Partition function of an Ising spin glass on an antiprism over a 7-gon

Spins σ = ±1 on sites a to n have H = −ΣJσσ′ over 28 bonds.
J = 1: ac, an, bd, df, ef, fg, hj, jk
J = −1: ab, eg, gi, ik, jl, kl
J = 3: am, cd, hi, ij, km, lm, mn
J = −3: bc, bn, ce, de, fh, gh, ln
Bound ln Z at kT = 3.

Bounds are rounded outwards (lower ones down, upper ones up), and the gaps between them come from the printed numbers.

As a trial state, keep only the tree am, bc, bn, ce, de, eg, fh, gh, hi, ij, jl, km, mn. Correlations multiply along it, with t₁ = tanh(1/3) = 0.3215 and t₃ = tanh(1) = 0.7616, so the other bonds' J⟨σσ⟩ are: ab via mn, t₃³; ac via mnb, t₃⁴; an via m, t₃²; bd via ce, −t₃³; cd via e, 3t₃²; df via egh, t₁t₃³; ef via gh, −t₁t₃²; fg via h, t₃²; gi via h, t₃²; hj via i, t₃²; ik via hgecbnm, t₁t₃⁷; jk via ihgecbnm, −t₁t₃⁸; kl via mnbceghij, −t₁²t₃⁸; lm via jihgecbn, 3t₁²t₃⁷; ln via jihgecb, −3t₁²t₃⁶. Gibbs–Bogoliubov adds (7t₃² − t₁t₃² + t₁t₃³ + t₃⁴ − 3t₁²t₃⁶ + t₁t₃⁷ + 3t₁²t₃⁷ − t₁t₃⁸ − t₁²t₃⁸)/T to 14 ln 2 + 11 ln cosh(1) + 2 ln cosh(1/3), so ln Z ≥ 16.030. Retuning the tree's correlations gives 16.463, with mn moving most, to 0.95.

If a random tree contains each bond with probability ρ, then H is the mean of tree models with couplings J/ρ, and convexity bounds ln Z from above. With the three trees
ac, am, bc, ce, df, eg, fg, gi, hi, ij, ik, lm, mn
ab, an, bd, cd, de, ef, fh, gh, ij, jk, km, lm, ln
am, bc, bn, cd, de, fh, gh, hi, hj, jl, kl, km, ln
equally likely, ln Z ≤ 14 ln 2 + (14/3) ln cosh(1) + (22/3) ln cosh(3/2) + ln cosh(3) ≤ 20.311. Weighting all spanning trees by Π|J| makes ρ = |J| times the effective resistance: it runs from about 0.25 on an to about 0.67 on fh. The unrounded values give 20.260.

Any n sites can hold Σρ ≤ n − 1, and within that limit the best ρ evens out |J|/ρ. Taking the densest part each time, and then contracting it, gives cd, ce, de, with Σ|J| = 9 for two tree bonds; then lm, ln, mn, with Σ|J| = 9 for two tree bonds; then ab, ac, am, an, bc, bd, bn, with Σ|J| = 13 for three tree bonds; then the rest, with Σ|J| = 25 for six tree bonds. So ln Z ≤ 14 ln 2 + 4 ln cosh(3/2) + 3 ln cosh(13/9) + 6 ln cosh(25/18) ≤ 20.079, whatever the signs.

Splitting Z by the relative signs of some spins merges them into one, which feels the sum of their fields. Each line bounds one branch's ln Z with its own best ρ, after any constant ΣJσσ′/T among the merged spins.
l = m: field 3a − j + 2k; 1 + 13 ln 2 + 2 ln cosh(3/2) + ln cosh(4/3) + 4 ln cosh(5/4) + 5 ln cosh(17/15) ≤ 17.6663
l = −m: field −3a − j − 4k − 6n; −1 + 13 ln 2 + ln cosh(2) + 2 ln cosh(3/2) + 3 ln cosh(13/9) + 6 ln cosh(25/18) ≤ 17.9995
l = m = k: field 3a − i; 5/3 + 12 ln 2 + 2 ln cosh(3/2) + ln cosh(4/3) + 4 ln cosh(5/4) + 4 ln cosh(13/12) ≤ 16.941
l = m = −k: field 3a + i − 2j; 1/3 + 12 ln 2 + 2 ln cosh(3/2) + ln cosh(4/3) + 8 ln cosh(5/4) ≤ 16.156
l = −m = k: field −3a − i − 6n; −7/3 + 12 ln 2 + ln cosh(2) + 2 ln cosh(3/2) + 3 ln cosh(13/9) + 5 ln cosh(19/15) ≤ 14.687
l = −m = −k: field −3a + i − 2j − 6n; 1/3 + 12 ln 2 + ln cosh(2) + 2 ln cosh(3/2) + 3 ln cosh(13/9) + 5 ln cosh(7/5) ≤ 17.933
The table sums Z over these branches and those of further splits, giving each its own retuned tree for the lower bound. The spins are picked greedily for the upper bound, in an untimed search. Gaps are relative to ln Z − 14 ln 2, which by enumeration is 6.985.
spins merged | ln Z ≥ | ln Z ≤ | gap | time
lm | 16.563 | 18.540 | 28% | 0.2 s
lmk | 16.565 | 18.390 | 26% | 0.3 s
lmkj | 16.604 | 18.209 | 23% | 0.5 s
lmkjh | 16.617 | 18.187 | 22% | 0.9 s
lmkjhe | 16.633 | 18.104 | 21% | 1 s
lmkjheb | 16.673 | 17.170 | 7.1% | 2 s
lmkjhebf | 16.679 | 16.888 | 3.0% | 4 s

Of 14 rings of 3 bonds, bcd, def, efg, ijk, klm and lmn are frustrated; of 14 rings of 4 bonds, abdc, amln, bced, cdfe, efhg, hikj, ijlk and jkml are frustrated. Enumeration gives the levels −42 (×6), −38 (×8), −34 (×42), −30 (×96), … and ln Z = 16.689. Bethe's choice ρ = 1 gives 16.541, which the bounds already show to be too low. At other temperatures, without branching, ln Z is bounded as follows.
T | tree ≥ | exact | reweighted ≤
12 | 10.10 | 10.20 | 10.53
6 | 11.41 | 11.64 | 12.81
3/2 | 29.74 | 29.92 | 38.07
3/4 | 57.49 | 57.80 | 75.36